A moment bootstrap for the Kondo lattice model on the two-leg ladder with flux π at n = 1

Spin-½ electrons move on an infinite one-dimensional lattice with sites A and B in each cell. Each site i also has a localized spin ½, labelled i′. Each cell's bonds, with the far end's cell offset in brackets, are of two types:
  α: A–A(1), with t = 1; B–B(1), with t = −1
  β (rungs): A–B, with t = 1
Each site has three bonds.

  H = −Σ_bonds t T_ij + Σ_sites J_K S_i·S_i′,

with T_ij = Σ_σ (c†_iσ c_jσ + h.c.), q_i = n_i − 1 and S_i the spin at i. Here J_K = 1.5. There is n = 1 electron per site, and e is the ground-state energy per site. Which families of operators raise the lower bound on e most?

Bounds on e are rounded outwards (lower ones down, upper ones up). Gaps and percentages come from the rounded bounds.

For any operators O_a, the matrix ⟨O_a† O_b⟩ is positive semidefinite. The expectation values (moments) of a ground state averaged over the symmetries of H, particle–hole included, obey this. So the least energy of all symmetric moments that do, and that have the given density, is a lower bound, which a sum of squares certifies. Symmetries may change signs of c, so within a type a hopping on a bond of opposite t counts with a minus sign. Sites are named by position, so B1 is site B of cell 1. The equation of motion
  [c↑(A1), H] = −[c↑(A0) + c↑(B1) + c↑(A2)] + 0.75(S(A1′)·σ c(A1))↑
suggests which O to try, with σ the Pauli matrices.

Positive density matrices on single bonds, kept throughout, give e ≥ −3.09145. At that optimum the amplitudes g = ⟨c†_i↑ c_j↑⟩ around the unprimed orbital of a site have Σg² = 3 × 0.4807² ≈ 0.693, above Pauli's limit ⟨n↑⟩(1 − ⟨n↑⟩) = 0.500 × 0.500 ≈ 0.250. Operators are taken from windows: those of radius 0 to 2, counted in bonds, around the sites A0 A1 hold 2, 6 and 10 sites. Taking as O every c_i and c†_i in the largest window gives −2.50789. That optimum has Σg² = 3 × 0.2806² ≈ 0.236. The orbital is empty, spin up, spin down or doubly occupied with probabilities 0.101, 0.399, 0.399 and 0.101, for which Cauchy–Schwarz allows 0.399(√0.101 + √0.101)² ≈ 0.161, so no state has these moments. Adding b_iσ = (2n_i,−σ − 1)c_iσ and S_i′ c_i gives −1.90977. With windows of radius 0, 1 and 2 this bound is −3.09145, −1.93487 and −1.90977.

Upper bounds come from trial states. Uncorrelated sites, filled at random so as to minimize just the on-site terms, have energy −1.125. A Fermi sea among frozen local spins (hardly any net spin) gives e ≤ −1.72200. Matrix-product states of bond dimension 16, 40 and 100 give e ≤ −1.77308, −1.83484 and −1.84472. A gap is the distance from a lower bound to −1.84472, relative to the energy −1.125 + 1.84472 = 0.71972 gained over the uncorrelated sites.

Each round now tries every remaining family and keeps the best. One-site operators fill the window of radius 2, and the others that of radius 1, which has 6 bonds. Here a pair i, j is a bond; a triple i, j, k is any three connected sites; l is two bonds from i. Adjoints and all spin components are included, and an index may be primed. A ground state also has ⟨[H, O]⟩ = 0, which is tried for number-conserving O of low degree whose equation needs no new moments. Each entry is the rise of the rounded lower bound, in percent of the distance 0.06505 from −1.90977 to the upper bound, and 0 stands for anything under 0.05.
family | new moments at first | round 1 | round 2 | round 3 | round 4 | round 5 | round 6
{n_i, n_i², S_i S_i′, S_i, c†_i c_j} | 123 | 0 | 0 | 0 | 0.9 | 0 | 0
{c_i c_i, c_i c_j} | 22 | 0 | 0 | 0 | 0.7 | 0 | 0
q_i c_j | 39 | 0 | 1.5 | 0.6 | 3.0 | kept | kept
S_i c_j | 146 | 26.5 | kept | kept | kept | kept | kept
c†_i c_j c_j | 38 | 0 | 1.3 | 0.3 | 1.0 | 0.8 | kept
S_i S_j | 161 | 0 | 5.0 | 0 | 0 | 0 | 0
{c†_i b_j, b†_i b_j} | 87 | 0 | 0 | 0 | 0 | 0 | 0
c†_i c_j c_k | 299 | 0 | 3.5 | 2.8 | kept | kept | kept
c†_i c_l | 36 | 0 | 0 | 0 | 0 | 0 | 0
S_i c_l | 226 | 0.2 | 17.8 | kept | kept | kept | kept
S_i S_l | 249 | 0 | 4.6 | 0.2 | 0.1 | 0.1 | 0.1
⟨[H, O]⟩ = 0 | 0 | 0 | 0.1 | 0.1 | 0.7 | 0.5 | 0.5
Once S_i c_j is in, the gain from S_i c_l grows from 0.2% to 17.8%. Once S_i c_j is in, the gain from S_i S_j grows from 0% to 5.0%. Most of what S_i S_j offered in round 2 is also supplied by S_i c_l. Most of what S_i S_l offered in round 2 is also supplied by S_i c_l.

In the ladder each row adds to those above it. The last columns are some uncertified means at one optimum. Sums and limits use their unrounded values.
added | moments | largest matrix | seconds for this solve alone | lower bound | gap | S_i·S_i′ | T_ij on α | T_ij on β | Σg² | its Cauchy–Schwarz limit
bonds only | 48 | 10 | <0.1 | −3.09145 | 173% | −0.138 | 1.923 | 1.923 | 0.693 | 0.249
c_i | 52 | 10 | <0.1 | −2.50789 | 92% | −0.550 | 1.122 | 1.122 | 0.236 | 0.161
{b_i, S_i′ c_i} | 76 | 30 | <0.1 | −1.90977 | 9.0% | −0.356 | 0.885 | 0.982 | 0.158 | 0.220
S_i c_j | 222 | 54 | 0.1 | −1.89254 | 6.6% | −0.319 | 0.914 | 1.001 | 0.167 | 0.232
S_i c_l | 466 | 78 | 0.4 | −1.88097 | 5.0% | −0.314 | 0.909 | 1.003 | 0.166 | 0.232
c†_i c_j c_k | 886 | 126 | 1 | −1.87917 | 4.8% | −0.309 | 0.911 | 1.007 | 0.167 | 0.234
q_i c_j | 954 | 138 | 1 | −1.87724 | 4.5% | −0.306 | 0.913 | 1.010 | 0.168 | 0.235
c†_i c_j c_j | 1032 | 150 | 1 | −1.87671 | 4.4% | −0.305 | 0.913 | 1.011 | 0.168 | 0.235
⟨[H, O]⟩ = 0 | 1032 | 150 | 1 | −1.87636 | 4.4% | −0.309 | 0.907 | 1.013 | 0.167 | 0.235
all the others at once | 2128 | 150 | 9 | −1.87428 | 4.1% | −0.306 | 0.908 | 1.015 | 0.167 | 0.235
A spin with three neighbours has Σ_j S_i·S_j ≥ −1.25. In the row 'bonds only', the unprimed orbital of a site holds a spin with probability 0.534, which allows −0.668, yet the sum is −1.086. The later rows respect this to 0.01 on that orbital.

From the bound −1.87636 after round 6, leaving out {b_i, S_i′ c_i} costs 0.08513; S_i c_j costs 0.03254; c_i costs 0.03082; S_i c_l costs 0.00987; c†_i c_j c_k costs 0.00381; q_i c_j costs 0.00141; c†_i c_j c_j costs 0.00058; ⟨[H, O]⟩ = 0 costs 0.00035.

The gap 0.02956 of the best bound splits among the terms of H by the difference of their uncertified means (each T as on the first bond of its type):
term | coefficient per site | mean in the bound | in the best trial state | part of the gap
S_i·S_i′ | 1.5 | −0.3061 | −0.2977 | 0.013
T_ij on α bonds | −1 | 0.9077 | 0.8621 | 0.046
T_ij on β bonds | −0.5 | 1.0149 | 1.0722 | −0.029

Result: −1.87428 ≤ e ≤ −1.84472, a gap of 4.1%. The best mean-field energy found, −1.72200, is too high by 0.12272 to 0.15228.